The one-dimensional soft-Coulomb model of [He–He–H–H]²⁺

Four electrons on a continuous line repel by w(r) = 1/√(r² + 1), in atomic units. Fixed nuclei of charges 2, 2, 1 and 1 at x = −3.25, −0.75, 1.25 and 3.25 attract each with v(x) = −2/√((x + 3.25)² + 1) − 2/√((x + 0.75)² + 1) − 1/√((x − 1.25)² + 1) − 1/√((x − 3.25)² + 1). E is the lowest singlet, and E′ the lowest triplet. Nuclear repulsion is not included.

Bounds, including those on v, orbital energies and Onsager's cost, are rounded outwards (lower ones down, upper ones up). Gaps and the percentage recovered come from the printed numbers.

Cutting the line at ±11 with Neumann conditions can only lower E, and v ≥ −0.602 outside. With one, two, three or four electrons out there, their repulsion dropped and the rest bounded as below, the energy is at least −7.261 − 0.602 = −7.863, −5.482 − 2 × 0.602 = −6.686, −3.052 − 3 × 0.602 = −4.858 or −4 × 0.602 = −2.408. So a lower bound for |x| < 11 holds on the whole line, up to −7.863.

At the nuclei, v(−3.25) = −2 − 2/√7.25 − 1/√21.25 − 1/√43.25 = −3.112, v(−0.75) = −2/√7.25 − 2 − 1/√5 − 1/√17 = −3.433, v(1.25) = −2/√21.25 − 2/√5 − 1 − 1/√5 = −2.776 and v(3.25) = −2/√43.25 − 2/√17 − 1/√5 − 1 = −2.236. Inside the cuts, orbitals 1 to 5 have energies of at least −3.052, −2.642, −2.286, −1.886, −1.545. Dropping w gives E ≥ −2 × 3.052 − 2 × 2.642 = −11.388.

Onsager: w is positive definite, so the four electrons with countercharges 1.2, 1.2, 0.9 and 0.4 at −3.25, −0.75, 1.25 and 3.25 have energy ≥ 0, self-terms included. In place of their repulsion, v becomes −0.8/√((x + 3.25)² + 1) − 0.8/√((x + 0.75)² + 1) − 0.1/√((x − 1.25)² + 1) − 0.6/√((x − 3.25)² + 1), at a cost of ½(4 + 1.2² + 1.2² + 0.9² + 0.4²)w(0) + 1.44w(2) + 1.44w(2.5) + 0.48w(4) + 1.08w(4.5) + 0.48w(6.5) ≤ 5.528. The new levels inside the cuts give E ≥ −2 × 1.091 − 2 × 0.843 − 5.528 = −9.396, recovering 71% of w's effect (about 2.80).

A preliminary trial state gives E ≤ −8.58. Bazley's inequality w ≥ P[P(w + c)⁻¹P]⁻¹P − c holds for any projection P and shift c > 0. If P keeps the orbital products with energy under the cutoff −8.58 + 6c, all others stay at or above −8.58, and a finite matrix gives the bound. Projected singly, the pairs in the orbitals (1,1,2,2), even or odd under exchange, would trade means for harmonic means:
pair | number | ⟨w⟩ | 1/⟨1/(w + 0.1)⟩ − 0.1
(1,1) even | 1 | 0.686 | 0.609
(1,2) odd | 3 | 0.534 − 0.121 ≈ 0.413 | 0.373
(1,2) even | 1 | 0.534 + 0.121 ≈ 0.655 | 0.575
(2,2) even | 1 | 0.543 | 0.420
First order is about −11.388 + 0.686 + 3 × 0.413 + 0.655 + 0.543 ≈ −8.265. The cutoff −7.98 keeps 155 singlets and gives −8.592. The best trial state's main configurations in the first eight orbitals have these uncertified weights.
orbitals | energy | in that matrix's lowest state | in the best trial state
(1,1,2,2) | −2 × 3.052 − 2 × 2.642 = −11.388 | 0.5519 | 0.5467
(1,1,2,4) | −2 × 3.052 − 2.642 − 1.886 = −10.632 | 0.1808 | 0.1817
(1,1,2,3) | −2 × 3.052 − 2.642 − 2.286 = −11.032 | 0.1142 | 0.1157
(1,2,2,3) | −3.052 − 2 × 2.642 − 2.286 = −10.622 | 0.0915 | 0.0919
(1,1,3,3) | −2 × 3.052 − 2 × 2.286 = −10.676 | 0.0285 | 0.0284
(1,1,3,5) | −2 × 3.052 − 2.286 − 1.545 = −9.935 | 0.0045 | 0.0046
(1,2,3,4) | −3.052 − 2.642 − 2.286 − 1.886 = −9.866 | 0.0042 | 0.0043
all others | – | 0.0244 | 0.0267

Rayleigh–Ritz with walls at ±11 gives upper bounds, and gaps are relative to w's effect, 2.80.
c | cutoff | Neumann states | lower | upper | gap | time
0.1 | −7.98 | 155 | −8.5916 | −8.5829 | 0.31% | 0.23 s
0.3 | −6.78 | 466 | −8.5868 | −8.5839 | 0.10% | 0.77 s
0.5 | −5.58 | 1153 | −8.5855 | −8.5842 | 0.046% | 2.3 s
With fewer states, Neumann cuts at ±5 give −8.659 inside but only −9.026 outside, and walls there give −8.511. Neumann cuts at ±7 give −8.588 inside and −8.309 outside, and walls there give −8.583. Altogether −8.5855 ≤ E ≤ −8.5842.

The same method encloses the other state.
state | bound without w (inside the cuts) | main orbitals and weight | lower | upper | minus E
lowest triplet | −11.032 | (1,1,2,3), 66% | −8.4724 | −8.4711 | [0.1118, 0.1144]

Moving the four nuclei gives:
spacings | nuclear repulsion | that plus E | E′ − E
1.5, 1, 1 | 6.5268 | [−4.0340, −4.0318] | [0.3875, 0.3952]
2, 1.5, 1.5 | 5.0271 | [−4.4419, −4.4382] | [0.2239, 0.2316]
2.5, 2, 2 | 4.05025 | [−4.5353, −4.5339] | [0.1118, 0.1144]
3, 2.5, 2.5 | 3.3772 | [−4.5280, −4.5255] | [0.0461, 0.0533]
4, 3.5, 3.5 | 2.5225 | [−4.4596, −4.4553] | [0.0033, 0.0137]
So along this path the total has a local minimum between (2, 1.5, 1.5) and (3, 2.5, 2.5).